Quantum free energy of a crystal with the caesium chloride structure at T = 1/4

An infinite crystal has lattice vectors (2, 0, 0), (0, 2, 0) and (0, 0, 2), with A of mass 3 at (0, 0, 0) and B of mass 1 at (1, 1, 1). Each pair along a unit vector n has energy ½κ(n·(u − u′))² in its displacements, with κ = 1 at distance √3 and κ = 1 at distance 2. With ħ and Boltzmann's constant 1, bound W, the excess of the quantum over the classical free energy per mode.

Bounds are rounded outwards (lower ones down, upper ones up), and the gaps between them come from the printed numbers.

W is the mean of g = T ln(sinh y/y), y = 2√x, over the eigenvalues x = ω² of D, the matrix of force constants with each row divided by the mass of its site. As a sum of T ln(1 + x/ν²) over Matsubara frequencies ν, g(x) has derivatives of alternating sign. Since (a − b)² ≤ 2a² + 2b² for each spring, x is at most twice the highest ω² of one atom with the rest clamped, so x ≤ 28/3.

Site A has six springs of 1 to mass 3 and eight springs of 1 to mass 1, so its own block of D has eigenvalues 14/9, 14/9, 14/9 and it adds to tr D² 3×(14/9)² + 6×1/9 + 8×1/3 = 286/27.
Site B has eight springs of 1 to mass 3 and six springs of 1 to mass 1, so its own block of D has eigenvalues 14/3, 14/3, 14/3 and it adds to tr D² 3×(14/3)² + 8×1/3 + 6×1 = 74.

For k = 0, 1, …, the moments mₖ = ⟨xᵏ⟩ begin 1, 28/9, 1142/81, 55480/729, 2922014/6561, then about 2719.17. The means of (28/3 − x)xᵏ begin 56/9, 1210/81, 40448/729, 1738306/6561, 84885008/59049. These means, and the rules and series below, use the unrounded moments.

A Gauss, Radau or Lobatto rule replaces the spectrum by a few weighted nodes with the same moments up to order K, fixing none, one or both ends of x's range as nodes. The others are the roots of a polynomial that is orthogonal under the weight which vanishes at those ends. The rule integrates a Hermite interpolant of g, whose remainder has one sign, so rules with a node at 0 give lower bounds and the others upper bounds.
K = 1: Lobatto gives (2/3) g(0) + (1/3) g(28/3), so W ≥ 0.300.
   Gauss gives g(28/9), so W ≤ 0.394.
K = 2: Radau gives (179/571) g(0) + (392/571) g(571/126), so W ≥ 0.363.
   Radau gives 0.8975 g(605/252) + (179/1747) g(28/3) ≈ 0.286 + 0.092, so W ≤ 0.378.
K = 3: Lobatto gives 0.2357 g(0) + 0.7158 g(3.714) + 0.04850 g(28/3) ≈ 0 + 0.3242 + 0.0437, so W ≥ 0.3679.
   Gauss, from the roots of 4833x² − 35256x + 41546, gives 0.6236 g(1.478) + 0.3764 g(5.817) ≈ 0.1313 + 0.2406, so W ≤ 0.3719.
K = 4: Radau, from the roots of 186957x² − 1538186x + 2397311, gives 0.1033 g(0) + 0.590956 g(2.08888) + 0.3057 g(6.139) ≈ 0 + 0.16737 + 0.20342, so W ≥ 0.37079.
   Radau, from the roots of 1802223x² − 12100764x + 12980821, gives 0.573789 g(1.34026) + 0.413182 g(5.37410) + 0.0130294 g(28/3) ≈ 0.11087 + 0.24886 + 0.01175, so W ≤ 0.37148.

Gaps are relative to the last row's midpoint, W ≈ 0.371, and K = 9 is skipped.
K | W ≥ | W ≤ | gap/W
5 | 0.37099 | 0.37121 | 0.059%
6 | 0.371143 | 0.371187 | 0.012%
7 | 0.371153 | 0.371167 | 0.0038%
8 | 0.3711614 | 0.3711650 | 0.00097%
10 | 0.37116298 | 0.37116326 | 7.5×10⁻⁵%
These rules and 12 exact moments took 0.6 s. The Wigner–Kirkwood series begins with about 0.51852 − 0.31331 + 0.42951 − 0.75405 ≈ −0.1193, with growing terms from the second on. At K = 8, knowing only x ≤ 56/3 gives W ≤ 0.3711659, and having no ceiling W ≤ 0.3711669, which multiply the gap by 1.3 and 1.5.

The derivatives of √x alternate too, so the K = 10 rules put the zero-point energy per mode at 0.8258 ≤ ⟨ω⟩/2 ≤ 0.8273.